Ground state of 7 logarithmic charges on the real line beside 1 fixed charge

7 classical unit charges move on the real line, with the pair energy −ln|x − x′|. Each also has the energy U(x) = x²/2 − x − (3/2) ln|x|, from a displaced harmonic trap and a charge 3/2 fixed at 0. Find the lowest energy E₀, and how many charges lie on each side of 0.

Bounds, including the cost of any other n, are rounded outwards (lower ones down, upper ones up). Gaps come from the printed bounds.

With the order fixed, and the number n of charges left of 0, every term is convex, so the energy lies above its tangent plane and a stationary point is that sector's minimum. Following Stieltjes, let y = Π(x − x_i). The force on x_i from the other mobile charges is y″/(2y′), and must equal U′ = x − 1 − (3/2)/x. So xy″ + (−2x² + 2x + 3)y′ vanishes at all 7 zeros of y, and is a multiple of y. The leading power fixes the factor as −14x + λ, with λ still free.

Moving −14xy to the left leaves a tridiagonal eigenvalue problem for λ:
1 ↦ 14x
x ↦ 12x² + 2x + 3
x² ↦ 10x³ + 4x² + 8x
x³ ↦ 8x⁴ + 6x³ + 15x²
x⁴ ↦ 6x⁵ + 8x⁴ + 24x³
x⁵ ↦ 4x⁶ + 10x⁵ + 35x⁴
x⁶ ↦ 2x⁷ + 12x⁶ + 48x⁵
x⁷ ↦ 14x⁷ + 63x⁶
The leading minors of λ minus this matrix, by the three-term recursion, are
λ
λ² − 2λ − 42
λ³ − 6λ² − 130λ + 168
λ⁴ − 12λ³ − 244λ² + 1248λ + 5292
λ⁵ − 20λ⁴ − 340λ³ + 4352λ² + 20268λ − 74592
λ⁶ − 30λ⁵ − 350λ⁴ + 10272λ³ + 27988λ² − 539352λ − 365400
λ⁷ − 42λ⁶ − 182λ⁵ + 18312λ⁴ − 29996λ³ − 1710792λ² + 2215368λ + 18706464
λ⁸ − 56λ⁷ + 280λ⁶ + 24640λ⁵ − 242264λ⁴ − 2585120λ³ + 22639968λ² + 55649664λ − 215850096

The last has 8 real roots. Each gives a y with a different n, as isolating its zeros in interval arithmetic shows, so every sector is covered. Σx and E use the unrounded zeros.
λ | Σx | zeros | n | E, at least
−17.133 | 15.566 | 0.389, 0.896, 1.475, 2.102, 2.778, 3.523, 4.403 | 0 | −6.0794
−10.309 | 12.155 | −1.627, 0.571, 1.194, 1.861, 2.569, 3.341, 4.246 | 1 | −10.3527
−3.974 | 8.987 | −2.003, −1.04, 0.856, 1.592, 2.346, 3.152, 4.085 | 2 | −11.964425
2.343 | 5.829 | −2.278, −1.395, −0.663, 1.241, 2.08, 2.937, 3.907 | 3 | −11.1640
9.175 | 2.413 | −2.519, −1.681, −1, −0.435, 1.702, 2.658, 3.687 | 4 | −7.9184
16.745 | −1.372 | −2.744, −1.938, −1.286, −0.739, −0.302, 2.246, 3.392 | 5 | −2.0158
25.064 | −5.532 | −2.959, −2.177, −1.546, −1.011, −0.565, −0.223, 2.948 | 6 | 6.8352
34.09 | −10.045 | −3.164, −2.402, −1.786, −1.261, −0.813, −0.446, −0.172 | 7 | 19.0090
Each sector attains its E, so −11.964425 ≤ E₀ ≤ −11.964424, with n = 2. Any other n costs at least 0.80 more. For n = 2, y ≈ x⁷ − 8.987x⁶ + 20.14x⁵ + 24.99x⁴ − 125.5x³ + 65.22x² + 113.6x − 85.72.

Cluster bounds, for comparison. Averaging over all subsets of m charges, E is 42/(m(m − 1)) times the mean energy of a subset in the weaker field tU, with t = (m − 1)/6. The same equation gives a subset's minimum. The last column is the gap per pair, relative to the unit coupling.
m | t | best positions | minimum | factor | lower bound | gap
2 | 1/6 | −1.432, 2.902 | −1.19492 | 21 | −25.094 | 63%
3 | 1/3 | −1.548, 1.497, 3.51 | −2.80888 | 7 | −19.663 | 37%
4 | 1/2 | −1.591, 1.014, 2.33, 3.819 | −4.60694 | 7/2 | −16.125 | 20%
5 | 2/3 | −2.046, −0.876, 1.335, 2.495, 3.77 | −6.64949 | 21/10 | −13.964 | 9.5%
6 | 5/6 | −2.022, −0.97, 1.04, 1.943, 2.883, 3.953 | −9.27642 | 7/5 | −12.987 | 4.9%